A lower bound worked in full for HOP⁺, (3e, 3o)

The model geometry is Cs, with these bond lengths in Å: P–O 1.55; O–H 0.98. Angle: H–O–P 128°. H is the Coulomb Hamiltonian of 3 electrons in the 3 natural orbitals of a ²A′ CASSCF/def2-TZVP solution, with 10 inner orbitals (9 a′, 1 a″) kept full.

Orbitals (Cs labels; main atomic weights):
1 (a″): π(P–O); O 2p 83%, P 3p 15%
2 (a′): P 3p
3 (a″): π*(P–O); P 3p 58%, O 2p 14%, non-valence 28%

With E_pq = Σ_σ a†_pσ a_qσ, and leaving out the constant energy of the nuclei and inner orbitals, H = Σ h_pq E_pq + ½ Σ (pq|rs)(E_pq E_rs − δ_qr E_ps). The integrals below, rounded to whole millihartrees (mEh), define this finite model, whose lower bounds say nothing about the continuum. Those not related to them by permutation symmetry are zero.
h₁₁ = −1805, h₂₂ = −1261, h₃₃ = −1187, h₁₃ = 170
(11|11) = 641, (22|22) = 439, (33|33) = 519, (11|22) = 314, (11|33) = 544, (22|33) = 350
(12|12) = 5, (13|13) = 161, (23|23) = 13
(11|13) = −181, (12|23) = 5, (13|22) = 24, (13|33) = −114

Enclose its lowest doublet energy E by a trial state and a certificate short enough to check.

Energy bounds are rounded outwards (lower ones down, upper ones up), and floors on eigenvalues and the certificate's constant are rounded down. Gaps come from the printed energies.

The determinant Φ with occupations |210⟩ has E₀ = 2h₁₁ + h₂₂ + (11|11) + 2(11|22) − (12|12) = −3607. These orthogonal functions have its spin:
E₃₁²Φ/2, with coupling to Φ (13|13) = 161, lies −2h₁₁ + 2h₃₃ − (11|11) + (33|33) − 2(11|22) + 2(22|33) + (12|12) − (23|23) = 1178 above it
On Φ and these, H − E₀ has the lower triangle [0; 161, 1178]. The coefficients 1, −0.13 give E ≤ −3607 − 21.9518/1.0169 ≤ −3628.58. Full CI, which is numerically exact, gives E ≤ −3628.717, so the correlation energy E₀ − E is 21.717 mEh.

On 3 electrons, H is a sum over pairs of K = (h + h′)/2 + v, where h and h′ act on the pair's two electrons and v is their repulsion. A doublet has on average 1.5 singlet and 1.5 triplet pairs. Each costs at least K's lowest eigenvalue for its spin (the D condition). The normalized pair 11 has 2×(−1805)/2 + 641 = −1164.0, and 12 has (−1805 − 1261)/2 + 314 ± 5. Here are K's blocks, as rounded lower triangles, each with a floor on its eigenvalues that was proved by exact elimination.
Singlet 11, 13, 22, 33: [−1164.0; −135.8, −791.0; 5.0, 7.1, −822.0; 161.0, −41.0, 13.0, −668.0] ≥ −1243.5
Singlet 12, 23: [−1214.0; 114.0, −861.0] ≥ −1247.7
Triplet 12, 23: [−1224.0; −104.0, −887.0] ≥ −1253.6
Triplet 13: −1113.0
So E ≥ −1.5×1247.7 − 1.5×1253.6 ≥ −3752.0, a gap of 568% of the correlation energy.

Holes give the Q condition. The full shell has the Fock elements F₁₁ = −1805 + 641 + 2×314 − 5 + 2×544 − 161 = 386, F₂₂ = −1261 + 439 + 2×314 − 5 + 2×350 − 13 = 488, F₃₃ = −1187 + 519 + 2×544 − 161 + 2×350 − 13 = 946 and F₁₃ = −82, and the energy tr(h + F) = −2433. Its 3 holes have −F for h and the same repulsion, and form 1.5 singlet and 1.5 triplet pairs.
Singlet 11, 13, 22, 33: [255.0; −198.0, 39.0; 5.0, 7.1, −49.0; 161.0, −103.2, 13.0, −427.0] ≥ −470.9
Singlet 12, 23: [−118.0; 70.0, −354.0] ≥ −373.3
Triplet 12, 23: [−128.0; −60.0, −380.0] ≥ −393.6
Triplet 13: −283.0
So E ≥ −2433 − 1.5×470.9 − 1.5×393.6 ≥ −3729.8, a gap of 465%.

Subtracting squares first does better. Let γ_pq = ⟨E_pq⟩ and Γ_pq,rs = Σ_στ ⟨a†_pσ a†_qτ a_sτ a_rσ⟩ = Γ_qp,sr = Γ_rs,pq in a real state, so that ⟨H⟩ = Σ h_pq γ_pq + ½ Σ (pr|qs) Γ_pq,rs. ‖B‖² is ⟨B†B⟩ summed over any spin components, P†_pq = a†_p↑a†_q↓ + a†_q↑a†_p↓ (one term if p = q), and σ_pq = a†_p σ a_q with Pauli's matrices.
s₁ = ‖P†₁₁ − 0.79P†₁₃ + 0.13P†₃₃‖² = 2.2651 − 1.6241γ₁₁ − 0.641γ₃₃ + 1.7854γ₁₃ + 0.5Γ₁₁,₁₁ + 0.6241Γ₁₃,₁₃ + 0.6241Γ₁₃,₃₁ + 0.00845Γ₃₃,₃₃ − 1.58Γ₁₁,₁₃ + 0.13Γ₁₁,₃₃ − 0.2054Γ₁₃,₃₃
s₂ = ‖σ₁₃ − 0.13σ₃₁ − 0.02σ₂₂‖² = 0.0507γ₁₁ + 0.0012γ₂₂ + 3γ₃₃ − 2.0338Γ₁₃,₁₃ − 1.0169Γ₁₃,₃₁ − 0.0012Γ₂₂,₂₂ + 0.78Γ₁₁,₃₃ + 0.0696Γ₁₂,₂₃ + 0.0348Γ₁₂,₃₂

In ⟨H⟩ − 234.8s₁ − 142.2s₂, these coefficients change:
constant: −2.2651×234.8 ≥ −531.85
γ₁₁: −1805 + 1.6241×234.8 − 0.0507×142.2 ≈ −1430.87
γ₂₂: −1261 − 0.0012×142.2 ≈ −1261.17
γ₃₃: −1187 + 0.641×234.8 − 3×142.2 ≈ −1463.09
γ₁₃: 340 − 1.7854×234.8 ≈ −79.21
Γ₁₁,₁₁: 320.5 − 0.5×234.8 = 203.1
Γ₁₃,₁₃: 544 − 0.6241×234.8 + 2.0338×142.2 ≈ 686.67
Γ₁₃,₃₁: 161 − 0.6241×234.8 + 1.0169×142.2 ≈ 159.06
Γ₂₂,₂₂: 219.5 + 0.0012×142.2 ≈ 219.67
Γ₃₃,₃₃: 259.5 − 0.00845×234.8 ≈ 257.52
Γ₁₁,₁₃: −362 + 1.58×234.8 ≈ 8.98
Γ₁₁,₃₃: 161 − 0.13×234.8 − 0.78×142.2 = 19.56
Γ₁₂,₂₃: 10 − 0.0696×142.2 ≈ 0.1
Γ₁₂,₃₂: 48 − 0.0348×142.2 ≈ 43.05
Γ₁₃,₃₃: −228 + 0.2054×234.8 ≈ −179.77
Sharing each, unrounded, among its equal moments gives new integrals, and a new K.
Singlet 11, 13, 22, 33: [−1024.67; −21.65, −601.25; 5.00, 7.07, −821.83; 19.56, −155.12, 13.00, −948.06] ≥ −1030.91
Singlet 12, 23: [−1027.02; 1.77, −999.13] ≥ −1027.14
Triplet 12, 23: [−1037.02; −1.67, −1025.13] ≥ −1037.26
Triplet 13: at least −919.38
So E ≥ −531.85 − 1.5×1030.91 − 1.5×1037.26 ≥ −3634.11, a gap of 25%, and with the short trial state −3634.11 ≤ E ≤ −3628.58.

What each square buys, with the weights optimized afresh each time:
square | E ≥ with those up to it | E ≥ with all but it
s₁ | −3656.6 | −3751.7
s₂ | −3634.1 | −3656.6

A semidefinite program over all squares of aa, a†a† and a†a (DQG) certifies −3628.803 (a gap of 0.40%, in 0.01 s). Adding T1 and T2′, the sums of two squares of cubic operators whose three-electron terms cancel, gives −3628.718 (exact but for rounding).